Testing six moments of three qubits

X, Y, Z are Pauli matrices. Does any state have these means?
  (a) ⟨X₂⟩ = 0.5, ⟨Z₃⟩ = 0.4, ⟨X₂Z₃⟩ = −0.7, ⟨Y₁Y₃⟩ = 0.4, ⟨X₁Y₂Y₃⟩ = 0.2, ⟨Y₁X₂Y₃⟩ = 0.4
  (b) ⟨X₂⟩ = 0.3, ⟨Z₃⟩ = 0.3, ⟨X₂Z₃⟩ = −0.3, ⟨Y₁Y₃⟩ = −0.7, ⟨X₁Y₂Y₃⟩ = −0.1, ⟨Y₁X₂Y₃⟩ = −0.5
  (c) ⟨X₂⟩ = −0.7, ⟨Z₃⟩ = 0.7, ⟨X₂Z₃⟩ = −0.2, ⟨Y₁Y₃⟩ = 0.4, ⟨X₁Y₂Y₃⟩ = 0.2, ⟨Y₁X₂Y₃⟩ = 0.2
  (d) ⟨X₂⟩ = 0.4, ⟨Z₃⟩ = −0.3, ⟨X₂Z₃⟩ = −0.4, ⟨Y₁Y₃⟩ = −0.4, ⟨X₁Y₂Y₃⟩ = 0.9, ⟨Y₁X₂Y₃⟩ = −0.8

(a) For A = x₁·X₁ + x₂·Y₁Y₂ + x₃·iY₂X₃ + x₄·iZ₂Y₃ + x₅·Y₂Y₃ with real x, every state has ⟨A†A⟩ = xᵀMx ≥ 0. Here Mᵢⱼ is the real part of ⟨Oᵢ†Oⱼ⟩, for the operators O in A:
  M₁₁ = 1; M₁₂ = 0; M₁₃ = 0; M₁₄ = 0; M₁₅ = ⟨X₁Y₂Y₃⟩
  M₂₂ = 1; M₂₃ = 0; M₂₄ = −⟨Y₁X₂Y₃⟩; M₂₅ = ⟨Y₁Y₃⟩
  M₃₃ = 1; M₃₄ = −⟨X₂Z₃⟩; M₃₅ = ⟨Z₃⟩
  M₄₄ = 1; M₄₅ = −⟨X₂⟩
  M₅₅ = 1
With the given numbers, M = [[1, 0, 0, 0, 0.2], [0, 1, 0, −0.4, 0.4], [0, 0, 1, 0.7, 0.4], [0, −0.4, 0.7, 1, −0.5], [0.2, 0.4, 0.4, −0.5, 1]]. No principal 2 × 2 minor is negative. Completing squares,
  10xᵀMx = (2/5)(5x₁ + x₅)² + (2/5)(5x₂ − 2x₄ + 2x₅)² + (1/10)(10x₃ + 7x₄ + 4x₅)² + (1/160)(−31x₄ + 32x₅)² − (401/160)x₄².

The squared forms are independent, so a negative coefficient makes xᵀMx negative for some x, and no state has these means. For example, A = iY₂X₃ − iZ₂Y₃ − Y₂Y₃ demands 3 + 2⟨X₂Z₃⟩ − 2⟨Z₃⟩ − 2⟨X₂⟩ ≥ 0, but 3 + 2·(−0.7) − 2·0.4 − 2·0.5 = −0.2.

(b) With the given numbers, M = [[1, 0, 0, 0, −0.1], [0, 1, 0, 0.5, −0.7], [0, 0, 1, 0.3, 0.3], [0, 0.5, 0.3, 1, −0.3], [−0.1, −0.7, 0.3, −0.3, 1]]. Completing squares,
  10xᵀMx = (1/10)(10x₁ − x₅)² + (1/10)(10x₂ + 5x₄ − 7x₅)² + (1/10)(10x₃ + 3x₄ + 3x₅)² + (1/165)(33x₄ − 2x₅)² + (269/66)x₅².

No square has a negative coefficient, which proves nothing by itself. But the means are those of 3|↑↑↑⟩ − 2|↑↑↓⟩ − |↑↓↓⟩ + 2|↓↑↑⟩ + |↓↑↓⟩ + |↓↓↓⟩ (with Z = 1 on ↑), of squared norm 20.

(c) With the given numbers, M = [[1, 0, 0, 0, 0.2], [0, 1, 0, −0.2, 0.4], [0, 0, 1, 0.2, 0.7], [0, −0.2, 0.2, 1, 0.7], [0.2, 0.4, 0.7, 0.7, 1]]. Completing squares,
  10xᵀMx = (2/5)(5x₁ + x₅)² + (2/5)(5x₂ − x₄ + 2x₅)² + (1/10)(10x₃ + 2x₄ + 7x₅)² + (2/115)(23x₄ + 16x₅)² − (311/230)x₅².

No state has these means: A = Y₁Y₂ + iY₂X₃ + iZ₂Y₃ − 2Y₂Y₃ demands 7 − 2⟨Y₁X₂Y₃⟩ − 4⟨Y₁Y₃⟩ − 2⟨X₂Z₃⟩ − 4⟨Z₃⟩ + 4⟨X₂⟩ ≥ 0, but 7 − 2·0.2 − 4·0.4 − 2·(−0.2) − 4·0.7 + 4·(−0.7) = −0.2.

(d) With the given numbers, M = [[1, 0, 0, 0, 0.9], [0, 1, 0, 0.8, −0.4], [0, 0, 1, 0.4, −0.3], [0, 0.8, 0.4, 1, −0.4], [0.9, −0.4, −0.3, −0.4, 1]]. Completing squares,
  10xᵀMx = (1/10)(10x₁ + 9x₅)² + (2/5)(5x₂ + 4x₄ − 2x₅)² + (1/30)(−30x₃ − 8x₄ + 3x₅)² + (2/165)(−30x₃ + 11x₄)² − (340/11)x₃².

No state has these means: A = 3X₁ − Y₁Y₂ − iY₂X₃ − 3Y₂Y₃ demands 20 − 18⟨X₁Y₂Y₃⟩ + 6⟨Y₁Y₃⟩ + 6⟨Z₃⟩ ≥ 0, but 20 − 18·0.9 + 6·(−0.4) + 6·(−0.3) = −0.4.